Order of two Bloch levels at Z in an orthorhombic lattice with space group Pbam

A particle in the infinite continuum has H = −∇² + V, with

V = −0.8 C₁ − C₂ − C₃
C₁ = cos z
C₂ = cos x cos y cos z
C₃ = sin 2x sin y

The coordinates are the phases bᵢ·r of the cell's reciprocal basis, so ∇² = ∂x² + 1.5∂y² + 0.5∂z², with energies in units of ħ²b₁²/2m. Reciprocal vectors G = (h, j, l) have integer entries, and |G|² = h² + 1.5j² + 0.5l².

At Bloch vector k = (0, 0, 1/2), sector A is even under (x, y, z) → (−x + π, y + π, z) and (x + π, −y + π, z), and odd under (x, y, −z). Sector B is even under (−x + π, y + π, z), (x + π, −y + π, z) and (x + π, −y + π, −z). Bound their lowest levels, E_A and E_B, and Δ = E_B − E_A.

Bounds are rounded outwards (lower ones down, upper ones up). Percentages, and bounds on Δ for this V, come from the printed numbers.

Term by term V ≥ −(0.8×1 + 1×1 + 1×1) = −2.8, and subdividing the cell proves V ≥ v = −2.06.

Sector A has symmetrized waves of kinetic energy 0.125, 1.125, 2.625, …, of which eight are needed.

function | kinetic energy t | mean square
f₁ = sin(z/2) | 0.125 | 1/2
f₂ = sin(3z/2) | 1.125 | 1/2
f₃ = cos x cos y sin(z/2) | 2.625 | 1/8
f₄ = sin(5z/2) | 3.125 | 1/2
f₅ = cos x cos y sin(3z/2) | 3.625 | 1/8
f₆ = sin 2x sin y sin(z/2) | 5.625 | 1/8
f₇ = cos x cos y sin(5z/2) | 5.625 | 1/8
f₈ = sin 2x sin y sin(3z/2) | 6.625 | 1/8

C₁f₁ = −(1/2) f₁ + (1/2) f₂
C₂f₁ = −(1/2) f₃ + (1/2) f₅
C₃f₁ = f₆
Vf₁ = 0.4 f₁ − 0.4 f₂ + 0.5 f₃ − 0.5 f₅ − f₆
C₁f₂ = (1/2) f₁ + (1/2) f₄
C₂f₂ = (1/2) f₃ + (1/2) f₇
C₃f₂ = f₈
Vf₂ = −0.4 f₁ − 0.5 f₃ − 0.4 f₄ − 0.5 f₇ − f₈

So f₁ has energy θ = 0.125 + 0.4 = 0.525, and squared couplings (after normalization) w₂ = 0.4² = 0.16, w₃ = 0.5²/4 = 0.0625, w₅ = 0.5²/4 = 0.0625 and w₆ = 1²/4 = 0.25. Orthogonal to f₁ and f₂, H ≥ t + v ≥ 2.625 − 2.06 = 0.565. So E = 0.14 is a lower bound if the Schur complement of H − E on f₁ and f₂ is nonnegative. Each other function lowers that by at most the product of its couplings over t + v − E, which leaves 1/2 × [[a, b], [b, c]], with
a = 0.385 − 0.0625/0.425 − 0.0625/1.425 − 0.25/3.425 ≥ 0.121
c = 0.985 − 0.0625/0.425 − 0.16/0.925 − 0.0625/3.425 − 0.25/4.425 ≥ 0.59
|b| = |−0.4 + 0.0625/0.425| ≤ 0.253
As a > 0 and ac ≥ b², E_A ≥ 0.14. From above, f₁ + u f₂ has energy (0.525 − 0.8 u + 1.125 u²)/(1 + u²), and u = 0.5 gives E_A ≤ 0.33.

Sector B starts at t = 0.125, 1.125, 2.625, …, of which eight are needed.

function | t | mean square
g₁ = cos(z/2) | 0.125 | 1/2
g₂ = cos(3z/2) | 1.125 | 1/2
g₃ = cos x cos y cos(z/2) | 2.625 | 1/8
g₄ = cos(5z/2) | 3.125 | 1/2
g₅ = cos x cos y cos(3z/2) | 3.625 | 1/8
g₆ = sin 2x sin y cos(z/2) | 5.625 | 1/8
g₇ = cos x cos y cos(5z/2) | 5.625 | 1/8
g₈ = sin 2x sin y cos(3z/2) | 6.625 | 1/8

C₁g₁ = (1/2) g₁ + (1/2) g₂
C₂g₁ = (1/2) g₃ + (1/2) g₅
C₃g₁ = g₆
Vg₁ = −0.4 g₁ − 0.4 g₂ − 0.5 g₃ − 0.5 g₅ − g₆
C₁g₂ = (1/2) g₁ + (1/2) g₄
C₂g₂ = (1/2) g₃ + (1/2) g₇
C₃g₂ = g₈
Vg₂ = −0.4 g₁ − 0.5 g₃ − 0.4 g₄ − 0.5 g₇ − g₈

Here θ = 0.125 − 0.4 = −0.275, and w₂ = 0.4² = 0.16, w₃ = 0.5²/4 = 0.0625, w₅ = 0.5²/4 = 0.0625 and w₆ = 1²/4 = 0.25. Keeping g₁ and g₂, with E = −0.562 below 2.625 − 2.06:
a = 0.287 − 0.0625/1.127 − 0.0625/2.127 − 0.25/4.127 ≥ 0.1415
c = 1.687 − 0.0625/1.127 − 0.16/1.627 − 0.0625/4.127 − 0.25/5.127 ≥ 1.4692
|b| = |−0.4 − 0.0625/1.127| ≤ 0.4555
As a > 0 and ac ≥ b², E_B ≥ −0.562. From above, g₁ + u g₂ has energy (−0.275 − 0.8 u + 1.125 u²)/(1 + u²), and u = 0.27 gives E_B ≤ −0.381.

So far −0.892 ≤ Δ ≤ −0.521, which already puts B lower. Now let P project on a sector's n functions of least kinetic energy, listed above or not. Ritz's upper bound ignores the rest. Schur's lower bound keeps the couplings to them, but lowers V to −2.06 among them. Aronszajn's lowers W = V + 2.06 ≥ 0 to WP(PWP)⁻¹PW, and also bounds the second level, which Temple's inequality needs.

sector | n | Ritz (upper) | Schur | Aronszajn | Temple | (upper − best lower)/splitting | time
A | 1 | 0.53 | −1.05 | −0.98 | no bound | 206% | 5 ms
A | 3 | 0.33 | 0.17 | 0.18 | −0.34 | 20% | 5 ms
A | 7 | 0.294 | 0.216 | 0.219 | −0.041 | 10% | 5 ms
A | 16 | 0.24527 | 0.24445 | 0.24449 | 0.23785 | 0.11% | 6 ms
A | 36 | 0.24478 | 0.24461 | 0.24461 | 0.24203 | 0.023% | 9 ms
A | 80 | 0.24463055 | 0.24463045 | 0.24463045 | 0.24462737 | 1.4×10⁻⁵% | 20 ms
B | 1 | −0.27 | −1.15 | −1.06 | −11.49 | 108% | 4 ms
B | 3 | −0.416 | −0.526 | −0.515 | −0.711 | 14% | 3 ms
B | 7 | −0.442 | −0.505 | −0.502 | −0.618 | 8.2% | 5 ms
B | 16 | −0.48770 | −0.48831 | −0.48829 | −0.49203 | 0.081% | 6 ms
B | 36 | −0.48808 | −0.48825 | −0.48824 | −0.48968 | 0.022% | 9 ms
B | 80 | −0.48822550 | −0.48822573 | −0.48822572 | −0.48822961 | 3.0×10⁻⁵% | 18 ms

Hence −0.73285627 ≤ Δ ≤ −0.73285595, and B is lower. Among all the levels at this k (uncertified), E_A is band 2 and E_B is band 1.

First-order perturbation theory gives Δ = −0.8. Second order gives 0.525 − 0.16/1 − 0.0625/2.5 − 0.0625/3.5 − 0.25/5.5 ≈ 0.2767 for A, which is provably too high, by about 4.4% of |Δ|. For B it gives −0.275 − 0.16/1 − 0.0625/2.5 − 0.0625/3.5 − 0.25/5.5 ≈ −0.5233, which is provably too low, by about 4.8% of |Δ|.

With λV in place of V, second order predicts Δ ≈ −0.8 λ.

λ | predicted | certified Δ
−1 | 0.800 | [0.732, 0.733]
0.25 | −0.200 | [−0.199, −0.198]
0.5 | −0.400 | [−0.391, −0.390]
1 | −0.800 | [−0.733, −0.732]
2 | −1.60 | [−1.27, −1.26]
4 | −3.20 | [−2.04, −2.03]